Casimir bounds for Fe₄ as a sulfide-bridged chain

Sites 1, 3, 4 are Fe³⁺ (s = 5/2); site 2 is Fe²⁺ (s = 2). H = Σ J Sᵢ·Sⱼ over 3 bonds (model values, cm⁻¹):
J = 400 on 3–4
J = 200 on 1–2, 2–3
Bound E₀, the lowest of its 1080 energies, by splitting H into solvable pieces.

Bounds are rounded outwards (lower ones down, upper ones up). Gaps, the slack and its shares come from the printed numbers.

If H is a sum of pieces, E₀ is at least the sum of their lowest eigenvalues. S(A) sums the spins on the sites A, so S(A)² = Σ s(s+1) + 2Σ Sᵢ·Sⱼ. Two such spins of sizes a and b, coupled to c (written a ⊗ b → c), have S(A)·S(B) = [c(c+1) − a(a+1) − b(b+1)]/2.

Minimizing each bond, E₀ ≥ −2×200×2×(5/2 + 1) − 400×(5/2)×(5/2 + 1) = −6300. That would need S₂·S(1,3) = −2×7 = −14, below its minimum −12.

A star is a site with some of its neighbours. A linear program shares the couplings among stars:
  200 S₂·S(1,3) ≥ −200×2×(5 + 1) = −2400
  400 S₃·S₄ ≥ −400×(5/2)×(5/2 + 1) = −3500
So E₀ ≥ −2400 − 3500 = −5900.

Any state's mean energy bounds E₀ from above. A collinear state with 2, 4 down satisfies every bond and gives −2500 − 2×1000 = −4500. In a coupled state Sᵢ acts as gᵢS(A) (projection theorem), with g = 1 at first. Joining A to B adds the energy K times the product S(A)·S(B), where K = Σ J gᵢgⱼ over the bonds between them:
  Align S(2,4) to 9/2: g = 4/9 for s = 2 and 5/9 for s = 5/2.
  S(2,4) with S₃, 9/2 ⊗ 5/2 → 2: product (6 − 24.75 − 8.75)/2 = −13.75, K = 200×(4/9) + 400×(5/9) = 2800/9, energy −38500/9; g scales by (24.75 − 13.75)/6 = 11/6 and −5/6.
  S₁ with S(2,3,4), 5/2 ⊗ 2 → 1/2: product (0.75 − 8.75 − 6)/2 = −7, K = 200×(22/27) = 4400/27, energy −30800/27.
So E₀ ≤ −38500/9 − 30800/27 < −5418.5, with S = 1/2.

method | certified E₀ | relative gap to −5595.3
3 bonds | ≥ −6300.0 | 13%
+ 2 stars | ≥ −5900.0 | 5.4%
+ mixtures of S(A)², S(B)², S(A)·S(B) (<0.1 s) | ≥ −5900.0 | 5.4%
SDP, ⟨O†O⟩ ≥ 0 for O linear in the spins (6 moments, <0.1 s) | ≥ −6398.3 | 14%
SDP, O quadratic (27 moments, <0.1 s) | ≥ −5607.9 | 0.23%
collinear | ≤ −4500.0 | 20%
coupled | ≤ −5418.5 | 3.2%
diagonalization (blocks ≤ 22, <0.1 s) | −5595.4 to −5595.3 | 0

Uncertified ⟨Sᵢ·Sⱼ⟩ in the ground state (coupled state in brackets): −6.49 (−5.70) on 1–2, −5.03 (−6.11) on 2–3, −8.23 (−7.64) on 3–4. The last split's slack, −5595.3 + 5900 = 304.7, divides among its pieces by how far their means in that state (from unrounded correlations) exceed their minima:
piece | mean | minimum | share
400 S₃·S₄ | −3293 | −3500 | 68%
200 S₂·S(1,3) | −2302 | −2400 | 32%

Diagonalization finds S = 1/2 for the ground state. It puts other total spins, led by 3/2, above −5409.4, so at least 185.9 cm⁻¹ higher.